Onsager's lower bound for Bh¹³⁺

The bohrium ion Bh¹³⁺ has 94 electrons and a fixed nucleus, with H = Σᵢ(−½∇ᵢ² − 107/rᵢ) + W (continuum, nonrelativistic, atomic units), where W sums 1/rᵢⱼ over 4371 pairs. Bound its lowest energy E by replacing W with a one-electron potential.

Bounds are rounded outwards (lower ones down, upper ones up). Gaps and percentages come from the printed numbers.

The Hartree–Fock determinant [Xe] 4f¹⁴ 5d¹⁰ 5f¹⁴ 6s² ¹S gives E ≤ −36687. Its repulsion, 12929, is a spherical Hartree energy of 13475 less X = 546 for exchange and self-interaction. Dropping W leaves hydrogenic shells with 2, 8, 18, 32 and 34 electrons, so E ≥ −107²(2/2 + 8/8 + 18/18 + 32/32 + 34/50) ≥ −53582.

Smear each electron into a unit cloud ∝ exp(−|x − xᵢ|²/s²). By Newton's theorem two clouds repel by at most 1/rᵢⱼ, and the 94 clouds minus any screening charge σ have positive Coulomb energy, a square that we drop. If σ is a sum of Gaussians with charges q and radii a,

W ≥ Σᵢu(rᵢ) − D,  u(r) = Σq erf(r/√(a² + s²))/r − 1/(√(2π)s),  D = ΣΣqq′/√(π(a² + a′²)).

The electrons are now independent, so E is at least the sum of the 94 lowest levels of −½∇² − 107/r + u, less D. One Gaussian, with q = 74.5, a = 0.19 and s = 0.048, makes u = 74.5 erf(r/√0.038404)/r − 1/(0.048√(2π)) and D = 74.5²/(0.19√(2π)) ≤ 11653.84. Sturm counts bound the levels from below, per electron: 1s² −5304.83, 2s² −1023.64, 2p⁶ −1019.96, 3s² −274.82, 3p⁶ −268.12, 3d¹⁰ −253.89, 4s² −89.63, 4p⁶ −83.94, 4d¹⁰ −71.66, 4f¹⁴ −50.53, 5s² −48.98, 5p⁶ −46.58, 5d¹⁰ −41.78, 5f¹⁴ −34.56, 6s² −33.06, so E ≥ −26926.08 − 11653.84 ≥ −38580.

Mean radii run from 0.014 to 1.2, so let each electron take, at each r, the allowed s that makes u largest. Each row refits the parameters (the first four rows start from the later ones), and its gap is measured from −36687.

Gaussians in σ | total charge | allowed widths | E ≥ | gap | gap/X | seconds
1 | 74.5 | 0.048 | −38580 | 1893 | 3.47 | 0.5
5 | 93.84 | 0.038 | −37825 | 1138 | 2.08 | 0.4
4 | 93.8 | 0.023, 0.079 | −37426 | 739 | 1.35 | 0.6
5 | 93.5 | 0.017, 0.044, 0.13 | −37323 | 636 | 1.16 | 0.7
1 | 73.3 | all | −38251 | 1564 | 2.86 | 0.3
2 | 87.1 | all | −37360 | 673 | 1.23 | 0.4
3 | 92.4 | all | −37236 | 549 | 1.01 | 0.9
4 | 93.5 | all | −37219 | 532 | 0.974 | 1
5 | 93.4 | all | −37218 | 531 | 0.973 | 2

Of the first row's gap, more Gaussians alone remove 40%, free widths alone 17%, and both 72%.

With the single width 0.038, (q, a) = (0.74, 0.036), (4.6, 0.047), (13.1, 0.082), (34.8, 0.2), (40.6, 0.59) gives D ≤ 12839.27 and, per electron, the lower bounds 1s² −5203.81, 2s² −956.81, 2p⁶ −944.15, 3s² −261.36, 3p⁶ −250.61, 3d¹⁰ −226.33, 4s² −82.60, 4p⁶ −76.82, 4d¹⁰ −64.78, 4f¹⁴ −46.84, 5s² −31.87, 5p⁶ −29.35, 5d¹⁰ −24.50, 6s² −18.86, 5f¹⁴ −18.38, so E ≥ −24985.38 − 12839.27 ≥ −37825.

The last row's (q, a) = (1.5, 0.013), (5.2, 0.036), (14.1, 0.087), (32.8, 0.21), (39.8, 0.57) gives D ≤ 13325.87 (the unrounded sum of self-energies near 69.0, 300, 912, 2044, 1109 and cross terms near 230, 271, 264, 118, 879, 903, 409, 2296, 1098, 2425). At a few radii, with one term for each Gaussian and the smeared electron's self-energy last, adding the terms as rounded:

r | best s | u(r) | screened charge 107 − ru
0.01 | 0.010 | 92 + 153 + 181 + 176 + 79 − 40 = 641 | 100.6
0.03 | 0.016 | 48 + 125 + 173 + 175 + 79 − 25 = 575 | 89.8
0.1 | 0.034 | 15.0 + 51.8 + 122.7 + 162.0 + 77.9 − 11.7 = 417.7 | 65.2
0.3 | 0.081 | 5.0 + 17.3 + 47.0 + 102.8 + 71.5 − 4.9 = 238.7 | 35.4
1 | 0.30 | 1.50 + 5.20 + 14.10 + 32.80 + 38.68 − 1.33 = 90.95 | 16.1
3 | 1.2 | 0.50 + 1.73 + 4.70 + 10.93 + 13.25 − 0.33 = 30.78 | 14.7

Its lowest levels, beside those of the bare nucleus:

subshell | electrons | −107²/2n² | level ≥ | running sum
1s | 2 | −5725 | −5098.16 | −10196.32
2s | 2 | −1431 | −925.42 | −12047.16
2p | 6 | −1431 | −902.51 | −17462.22
3s | 2 | −636 | −253.74 | −17969.70
3p | 6 | −636 | −241.62 | −19419.42
3d | 10 | −636 | −218.31 | −21602.52
4s | 2 | −358 | −76.50 | −21755.52
4p | 6 | −358 | −70.48 | −22178.40
4d | 10 | −358 | −58.98 | −22768.20
4f | 14 | −358 | −42.73 | −23366.42
5s | 2 | −229 | −24.54 | −23415.50
5p | 6 | −229 | −21.92 | −23547.02
5d | 10 | −229 | −17.10 | −23718.02
5f | 14 | −229 | −10.94 | −23871.18
6s | 2 | −159 | −10.24 | −23891.66

So E ≥ −23891.66 − 13325.87 ≥ −37218, and the gap of 531 is 1.4% of the upper bound's size and 4.1% of the repulsion. Deleting each Gaussian in turn, without refitting, costs 73, 398, 1366, 2921 and 1302.

Evaluating each step in the determinant splits the gap (uncertified):

source | first row | last row
smearing | 726 | 231
square: clouds about their mean | 440 | 295
square: that mean minus σ | 631 | 2
the rest: orbital relaxation, mesh and rounding | 96 | 3

The hole energy, u minus the potential of σ, stands in for exchange. Per electron:

orbital | ⟨r⟩ | s there | exchange | hole energy | ratio
1s | 0.014 | 0.011 | −37.8 | −57.4 | 1.5
2s | 0.059 | 0.024 | −16.1 | −27.8 | 1.7
2p | 0.049 | 0.021 | −16.0 | −30.7 | 1.9
3s | 0.14 | 0.043 | −8.49 | −15.3 | 1.8
3p | 0.14 | 0.043 | −8.36 | −16.1 | 1.9
3d | 0.12 | 0.038 | −8.25 | −17.1 | 2.1
4s | 0.30 | 0.081 | −4.66 | −8.53 | 1.8
4p | 0.30 | 0.081 | −4.50 | −8.70 | 1.9
4d | 0.29 | 0.079 | −4.25 | −8.83 | 2.1
4f | 0.27 | 0.074 | −3.91 | −8.92 | 2.3
5s | 0.59 | 0.16 | −2.39 | −4.44 | 1.9
5p | 0.61 | 0.17 | −2.24 | −4.35 | 1.9
5d | 0.65 | 0.18 | −1.95 | −4.09 | 2.1
5f | 0.75 | 0.21 | −1.44 | −3.48 | 2.4
6s | 1.2 | 0.39 | −0.653 | −1.89 | 2.9

Summed over the determinant's electrons, hole energies overshoot exchange by 39, 112, 149, 149, 67 and 2.5 in shells n = 1, 2, 3, 4, 5 and 6. The gap is 57 times the 6s orbital's binding energy, 9.26, far too coarse for ionization energies.